Saturation field of competing exchange on a bond-depleted body-centred cubic lattice, J = (1, 0.5, −1, 0.6)

Spins 1/2 sit on an infinite body-centred cubic lattice with 1/4 of its bonds removed. Its 3D cell has four sites (A1, A2, B1, B2), and A2(0,1,0) is A2 shifted by (0,1,0) cells. Each cell's twelve bonds form four symmetry classes:
class 1, J₁ = 1: A1–A2, A1–A2(0,1,0) (making chains)
class 2, J₂ = 0.5: B1–B2, B1–B2(1,0,0), B1–B2(0,1,0), B1–B2(1,1,0) (making sheets)
class 3, J₃ = −1: A1–A2(−1,0,0), A1–A2(−1,1,0) (making chains)
class 4, J₄ = 0.6: A1–B1, A1–B2(0,1,1), A2–B1(−1,0,1), A2–B2 (making chains)
H = Σ J Sᵢ·Sⱼ − h Σ Sᶻᵢ counts each bond once, with ħ = 1. Bound h*, the least h at which the fully polarized state is a ground state.

Bounds are rounded outwards (lower ones down, upper ones up). Gaps come from the printed bounds.

Let p₁, p₂, p₃, p₄ average the singlet projector Π = 1/4 − S·S by class, and n average ν = 1/2 − Sᶻ. A cell's energy exceeds the polarized state's by −2p₁ − 2p₂ + 2p₃ − 2.4 p₄ + 4hn. Since 0 ≤ Πᵢⱼ ≤ νᵢ + νⱼ, and the antiferromagnetic couplings sum to 3.2 at A1 and 3.2 at B1, h* ≤ 3.2.

Give a magnon, or one flipped spin, the amplitudes u = −1, 1, 4, −4 on A1, A2, B1, B2, changing sign with each step along the third axis. A bond's Π is then (Δu)²/2, and by class Σ(Δu)² is 2 × 2² = 8, 4 × 8² = 256, 2 × 2² = 8 and 4 × 5² = 100. So h* ≥ (8 + 0.5 × 256 − 8 + 0.6 × 100)/(2 × 34) = 47/17 > 2.764.

This optimized state lies below the polarized one for h under its entry, by interval arithmetic.
state | h* ≥
one magnon, with Bloch phases (142°, 0°, −109°) per cell | 2.821
A search for compact bound states of two, three or four magnons found none that beats one magnon.

Spread the coefficients of −2p₁ − 2p₂ + 2p₃ − 2.4 p₄ + 4hn over a cluster to make an operator W, perhaps with added terms whose weights cancel over equivalent places. If W ≥ 0, then summing its symmetry copies shows that no state lies below the polarized one, so h* ≤ h. Here is one of 38 clusters tried with tuned weights, the best trade-off of bound and simplicity in its size range:
I, a hexagon with two of its 20 neighbours: A1, A2, B2, B1(−1,0,0), A1(−1,0,0), A2(−1,0,0), B1, B2(−1,0,0)
The table has the best h at which a search by Newton's method certified each, to 0.001, with the number of free weights in brackets.
cluster | sites | equal weights | tuned weights | added pair terms | added three-site terms | gap relative to 2.821 | seconds
I | 8 | 3.147 | 2.929 (4) | 2.822 (10) | 2.822 (19) | 0.035% | 1

At h = 2.93, number the sites of I from 1 to 8 and share out these weights evenly:
Π, class 1, total −2: −2 over 1–2, 5–6
Π, class 2, total −2: −1.2 over 3–4; −0.8 over 3–7, 4–8
Π, class 3, total 2: 2 over 1–6
Π, class 4, total −2.4: −0.7 over 1–7, 6–8; −1.7 over 2–3, 4–5
ν, A sites, total 5.86: 2.4 over 1, 6; 3.46 over 2, 5
ν, B sites, total 5.86: 4.5 over 3, 4; 1.36 over 7, 8
With 1 to 6 flipped spins, W's lowest levels are 0.00046, 0.13, 0.61, 1.2, 2.6, 4.7, and no other sector of flipped spins goes below the least of them. Interval Cholesky factorization proves W ≥ 0.00045 outside the polarized state, where it vanishes, so h* ≤ 2.93. The table's 2.929 comes from a separate certificate at that h, with the weights tuned to seven decimals.

The best upper bound is the table's entry for I with added pair terms, whose certificate isn't printed. So 2.821 ≤ h* ≤ 2.822. The two sides are only 0.001 apart.